N-representability conditions beyond T1 and T2: one C≡C bond of fluoroacetylene with its C1–C2 bond stretched to 2.00 Å

Fluoroacetylene (C₂HF, SMILES C#CF, with its heavy atoms numbered from the left), with its C1–C2 bond stretched from 1.19 to 2.00 Å. It lies along z. We keep 6 electrons in 6 atom-centred combinations of RHF/cc-pVDZ orbitals, and freeze the other 16. They are 1 = sp(C1→C2), 2 = s(C2), 3 = px(C1), 4 = px(C2), 5 = py(C1), 6 = py(C2).

H = Σ h_pq E_pq + ½ Σ (pq|rs)(E_pq E_rs − δ_qr E_ps), where E_pq = a_p†a_q + b_p†b_q, and a and b annihilate up and down electrons. Our bounds are for this finite model, defined by these rounded integrals, with h_pq = h_qp, (pq|rs) = (qp|rs) = (rs|pq) and all others zero. All energies are in millihartree.
h11 = −2513, h22 = −2667, h33 = −2136, h44 = −2183, h55 = −2136, h66 = −2183, h12 = −175, h34 = −21, h56 = −21
(11|11) = 745, (11|22) = 383, (11|33) = 549, (11|44) = 305, (11|55) = 549, (11|66) = 305, (22|22) = 693, (22|33) = 293, (22|44) = 574, (22|55) = 293, (22|66) = 574, (33|33) = 547, (33|44) = 250, (33|55) = 493, (33|66) = 246, (44|44) = 584, (44|55) = 246, (44|66) = 526, (55|55) = 547, (55|66) = 250, (66|66) = 584
(12|12) = 8, (13|13) = 50, (14|14) = 2, (15|15) = 50, (16|16) = 2, (23|23) = 2, (24|24) = 102, (25|25) = 2, (26|26) = 102, (34|34) = 4, (35|35) = 27, (36|36) = 1, (45|45) = 1, (46|46) = 29, (56|56) = 4
(11|12) = −23, (11|34) = −6, (11|56) = −6, (22|12) = −7, (22|34) = −10, (22|56) = −10, (33|12) = −20, (33|34) = −9, (33|56) = −8, (44|12) = −6, (44|34) = −15, (44|56) = −14, (55|12) = −20, (55|34) = −8, (55|56) = −9, (66|12) = −6, (66|34) = −14, (66|56) = −15
(12|34) = 3, (12|56) = 3, (13|14) = 3, (13|24) = 13, (14|23) = 1, (14|24) = 3, (15|16) = 3, (15|26) = 13, (16|25) = 1, (16|26) = 3, (23|24) = 1, (25|26) = 1, (34|56) = 3, (35|46) = 2, (36|45) = 1, (36|46) = −1, (45|46) = −1

We want a narrow window on the energy E of the lowest singlet. What should we reach for if even the three-index conditions T1 and T2 aren't enough? The variational 2-RDM (two-electron reduced density matrix) lower bound, or bootstrap, is a semidefinite program. Its unknowns are the one- and two-body moments (expectation values), and it minimizes ⟨H⟩ under conditions that the true state meets. The moments that it finds, the minimizer, need not be those of any state. They can be taken real, and averaged over spin rotations and the changes of orbitals' signs that leave H unchanged. We start with the sum rules ⟨N⟩ = 6, ⟨E_pq N⟩ = 6⟨E_pq⟩ and ⟨S²⟩ = 0, and with ⟨O†O⟩ ≥ 0 for every O that removes two electrons (the P condition), adds two (Q) or moves one (G). Once we have added the three-index conditions, we set a target for the gap. At each step we try several further conditions, and keep the cheapest that meets the target, or else the cheapest that gains at least three quarters as much as the best.

For orbital 1, say, α1 = a1†a1, β1 = b1†b1, α1′ = 1 − α1, n1 = E11, q1 = n1 − 1, S1 is its spin, and s1 projects on single occupation. A configuration lists the number of electrons in each orbital. The upper bound comes from a trial state, here the lowest singlet eigenvector, at −8710.514. Its main configurations, with their weights rounded down, are 111111 40.3%, 021111 16.1%, 021120 6.8%, 022011 6.8%, 201111 5.1%, 111120 5.0%. Numbers are computed in floating point unless they are called proved. Proved bounds are rounded outwards. Unproved energies and gains can be off by 1 in their last digit, as we round them so that they add up. Working uses the printed numbers, an expectation value given without working uses the unrounded moments, and a 0 may be a small number rounded.

P, Q and G give −8727.339, which leaves a gap of 16.825. We show a few of the moments, rounded, in units of 10⁻³. We mostly pick ones that differ a lot from the trial state's, or that a test below depends on.
moment | meaning | trial state | minimizer
q1q2 | excess electrons in sp(C1→C2) times excess electrons in s(C2) | −405 | −420
S3·S6 | spin correlation of px(C1) and py(C2) | −163 | −123
S4·S5 | spin correlation of px(C2) and py(C1) | −163 | −123
E31² | a pair from sp(C1→C2) to px(C1) | −29 | −55
E42² | a pair from s(C2) to px(C2) | −24 | −51
E41E32 | electrons from sp(C1→C2) to px(C2) and from s(C2) to px(C1) | 61 | 114
E61E52 | electrons from sp(C1→C2) to py(C2) and from s(C2) to py(C1) | 61 | 114
Against the trial state, the minimizer changes the terms of H that move no electrons by −14.84. Among the others, it saves most on moving a pair from s(C2) to px(C2) (−2.81), then a pair from s(C2) to py(C2) (−2.81), then a pair from sp(C1→C2) to px(C1) (−1.28).

Erdahl's T1 condition is ⟨O†O + OO†⟩ ≥ 0 for any sum O of products of three annihilators. The three-body terms cancel. T2 is like T1, but for products of a creator followed by two annihilators. The negative eigenvalues of the whole T1 matrix, over spin orbitals, add up to −478 in those units, with most weight on products of the orbitals 112 (5%), 122 (5%), 123 (4%) and 125 (4%). Those of T2 add up to −2153, led by 3†12 (2%), 5†12 (2%), 4†12 (2%) and 6†12 (2%).

To find the numbered tests, we scan thousands of simple inequalities at the minimizer, and pick a few that it breaks, favouring short ones with a large estimated gain.

(1) This tests the amplitude for moving two electrons from sp(C1→C2) and s(C2) to py(C1) and py(C2) with the T2 operators u = b5†a1a2, v = b5†a3a4 and w = b2†a2a6, writing (u,v) for ⟨u†v + vu†⟩.
(u,u) = ⟨α1α2β5′ + α1′α2′β5⟩ = ⟨¼ + ¼ q1q2 − ¼ q1q5 − ¼ q2q5 + ⅓ S1·S2 + ⅓ S1·S5 + ⅓ S2·S5⟩ = 250 + ¼(−420) − ¼(−92) − ¼(92) + ⅓(−407) + ⅓(77) + ⅓(−91) ≈ 4.7
(v,v) = ⟨α3α4β5′ + α3′α4′β5⟩ = ⟨¼ + ¼ q3q4 − ¼ q3q5 − ¼ q4q5 + ⅓ S3·S4 + ⅓ S3·S5 + ⅓ S4·S5⟩ = 250 + ¼(−221) − ¼(−52) − ¼(53) + ⅓(−535) + ⅓(88) + ⅓(−123) = 4.5
(w,w) = ⟨α2β2′α6 + α2′β2α6′⟩ = ⟨½ s2 + ⅔ S2·S6⟩ = ½(580) + ⅔(77) ≈ 341
(u,v) = ⟨a3†a4†a2a1⟩ = ⟨⅙ E31E42 − ⅙ E41E32⟩ = ⅙(52) − ⅙(114) ≈ −10.3
(u,w) = ⟨a6†b5†b2a1⟩ = ⟨⅙ E51E62 + ⅓ E61E52⟩ = ⅙(52) + ⅓(114) ≈ 47
(v,w) = 0
For O = 6u + 4v − w, (O,O) = 36(4.7) + 16(4.5) + 341 + 48(−10.3) − 12(47) − 8(0) ≈ −476, which is impossible. The trial state gives 282.

(2) This tests the amplitude for moving a pair from sp(C1→C2) to px(C1) with the T1 operators u = a1b1a2, v = a2a3b3 and w = a2a5b5.
(u,u) = ⟨α1β1α2 + α1′β1′α2′⟩ = ⟨½ − ½ s1 + ½ q1q2⟩ = 500 − ½(579) + ½(−420) = 0.5
(v,v) = ⟨α2α3β3 + α2′α3′β3′⟩ = ⟨½ − ½ s3 + ½ q2q3⟩ = 500 − ½(779) + ½(92) = 156.5
(w,w) = ⟨α2α5β5 + α2′α5′β5′⟩ = ⟨½ − ½ s5 + ½ q2q5⟩ = 500 − ½(779) + ½(92) = 156.5
(u,v) = ⟨a3†b3†b1a1⟩ = ⟨½ E31²⟩ = ½(−55) = −27.5
(u,w) = ⟨a5†b5†b1a1⟩ = ⟨½ E51²⟩ = ½(−55) = −27.5
(v,w) = ⟨a5†b5†b3a3⟩ = ⟨½ E53²⟩ = ½(2) = 1
For O = 7u + v + w, (O,O) = 49(0.5) + 156.5 + 156.5 + 14(−27.5) + 14(−27.5) + 2(1) = −430.5, which is impossible. The trial state gives 118.

T2′ extends T2 by letting each of its two squares add its own single annihilators, on any of the same orbitals, to O.
Adding all of T1, which costs 2695, leaves 10.613. Adding all of T2′ as well, which costs 30201, leaves 4.032.

Step 1. Together they give −8714.546, which leaves a gap of 4.032. We set a target of 0.2. The unit is now 10⁻⁴.
moment | meaning | trial state | minimizer
q3q6 | excess electrons in px(C1) times excess electrons in py(C2) | 450 | 589
q4q5 | excess electrons in px(C2) times excess electrons in py(C1) | 450 | 589
S3·S4 | spin correlation of px(C1) and px(C2) | −5189 | −5100
E42² | a pair from s(C2) to px(C2) | −236 | −282
E62² | a pair from s(C2) to py(C2) | −236 | −282
Against the trial state, the minimizer changes the terms of H that move no electrons by −4.71. Among the others, it saves most on moving a pair from s(C2) to px(C2) (−0.46), then a pair from s(C2) to py(C2) (−0.46), then two electrons from px(C1) and py(C1) to px(C2) and py(C2) (−0.21).

We can ask that a few orbitals have a positive reduced density matrix, with only the electron numbers and spins that the other orbitals can complete. Its higher moments are new unknowns, shared with any other condition on those orbitals. Three-positivity is ⟨O†O⟩ ≥ 0 for every O with terms of degree one and three, with the three-body moments as new unknowns.
A condition's cost is its number of Lagrange multipliers: one for an equation or inequality, and r(r + 1)/2 for each spin block with r rows, which makes 2034 for P, Q and G. Its least eigenvalue is that of its matrix at the current minimizer, in the moments' units, with a row for each distinct product of operators. Its gain is the rise in the bound when we add it and solve again. A density matrix has a row for each allowed state. Higher moments are chosen to make the least eigenvalue as large as possible, even where kept conditions share them.
To search for good orbitals for a type and size of condition, we find its least eigenvalue on up to 20 sets, and try those where it is lowest.
condition | cost | least eigenvalue | gain
density matrix of {2,3,4} | 105 | 0.26 | 0.000
density matrix of {1,3,5,6} | 860 | −0.66 | 0.326
density matrix of {2,3,4,6} | 860 | −0.68 | 0.352
density matrix of {2,4,5,6} | 860 | −0.68 | 0.352
density matrices of all triples | 2100 | 0.15 | 0.000
three-positivity on {2,3,4,6} | 5732 | −8.9 | 0.095
three-positivity on {1,3,4,5,6} | 21330 | −42 | 1.275
three-positivity on {2,3,4,5,6} | 21330 | −42 | 1.310
We keep three-positivity on {2,3,4,5,6}, and the gap falls to 2.722.

Step 2.
moment | meaning | trial state | minimizer
q3q6 | excess electrons in px(C1) times excess electrons in py(C2) | 450 | 498
S1·S4 | spin correlation of sp(C1→C2) and px(C2) | −991 | −1012
S1·S6 | spin correlation of sp(C1→C2) and py(C2) | −991 | −1012
E42² | a pair from s(C2) to px(C2) | −236 | −272
E62² | a pair from s(C2) to py(C2) | −236 | −272

The Brillouin conditions are ⟨[H, E_pq]⟩ = 0, which holds in any eigenstate.
condition | cost | least eigenvalue | gain
Brillouin conditions | 15 | – | 0.000
density matrix of {2,3,4} | 105 | 0.30 | 0.004
density matrix of {1,2,3,4} | 860 | −0.19 | 0.211
density matrix of {1,2,4,6} | 860 | −0.15 | 0.844
density matrix of {1,2,5,6} | 860 | −0.19 | 0.211
three-positivity on {1,2,5,6} | 5732 | −1.9 | 0.130
three-positivity on {1,2,3,4,5} | 21330 | −6.4 | 0.691
three-positivity on {1,2,3,5,6} | 21330 | −6.4 | 0.691
three-positivity on {1,3,4,5,6} | 21330 | 0.12 | 0.007
The last addition has cut the gain of three-positivity on {1,3,4,5,6} from 1.275 to 0.007. We keep the density matrix of {1,2,4,6}, and the gap falls to 1.878.

Step 3.
moment | meaning | trial state | minimizer
q3q6 | excess electrons in px(C1) times excess electrons in py(C2) | 450 | 493
q4q5 | excess electrons in px(C2) times excess electrons in py(C1) | 450 | 493
q4q6 | excess electrons in px(C2) times excess electrons in py(C2) | −460 | −499
E42² | a pair from s(C2) to px(C2) | −236 | −255
E62² | a pair from s(C2) to py(C2) | −236 | −255

condition | cost | least eigenvalue | gain
density matrix of {1,5,6} | 105 | 0.29 | 0.000
density matrix of {1,2,3,4} | 860 | −0.36 | 0.236
density matrix of {1,2,5,6} | 860 | −0.36 | 0.236
density matrix of {1,3,5,6} | 860 | −0.05 | 0.195
three-positivity on {1,2,5,6} | 5732 | −3.9 | 0.124
three-positivity on {1,2,3,4,5} | 21330 | −9.7 | 0.299
three-positivity on {1,2,3,5,6} | 21330 | −9.7 | 0.299
We keep the density matrix of {1,2,3,4}, and the gap falls to 1.642.

Step 4.
moment | meaning | trial state | minimizer
q3q6 | excess electrons in px(C1) times excess electrons in py(C2) | 450 | 489
q4q5 | excess electrons in px(C2) times excess electrons in py(C1) | 450 | 490
q4q6 | excess electrons in px(C2) times excess electrons in py(C2) | −460 | −497
E42² | a pair from s(C2) to px(C2) | −236 | −255
E62² | a pair from s(C2) to py(C2) | −236 | −255
Against the trial state, the minimizer changes the terms of H that move no electrons by −3.13. Among the others, it saves most on moving a pair from s(C2) to px(C2) (−0.19), then a pair from s(C2) to py(C2) (−0.19), then a pair from sp(C1→C2) to py(C1) (−0.09).

condition | cost | least eigenvalue | gain
density matrix of {1,5,6} | 105 | 0.37 | 0.000
density matrix of {1,2,5,6} | 860 | −0.37 | 0.302
density matrix of {1,3,5,6} | 860 | −0.05 | 0.400
density matrix of {2,4,5,6} | 860 | −0.03 | 0.729
three-positivity on {1,2,5,6} | 5732 | −3.7 | 0.156
three-positivity on {1,2,3,5,6} | 21330 | −11 | 0.356
three-positivity on {1,2,4,5,6} | 21330 | −10 | 0.445
The last addition has raised the gain of the density matrix of {1,2,5,6} from 0.236 to 0.302. We keep the density matrix of {2,4,5,6}, and the gap falls to 0.913.

We stop here, at our limit of four steps.

These four additions cost 23910, and fall short of the target. Leaving out each addition in turn would lose 1.260, 0.950, 0.292 and 0.729. With our additions but without T2′, the gap would be 1.038.

For the conditions that we kept, the Lagrange multipliers write H as a constant plus terms with nonnegative expectation values (a sum-of-squares certificate, too long to print). Rounding them and the trial state, checking in exact arithmetic and rounding the result outwards proves −8711.427 ≤ E ≤ −8710.513.
Evaluating the certificate in the trial state shows where the remaining gap is, rounded so as to add up: 0.019 in P, 0.048 in Q, 0.061 in G, 0.172 in all of T2′, 0.493 in three-positivity on {2,3,4,5,6}, 0.065 in the density matrix of {1,2,4,6}, 0.030 in the density matrix of {1,2,3,4} and 0.025 in the density matrix of {2,4,5,6}. The other condition has under 0.001.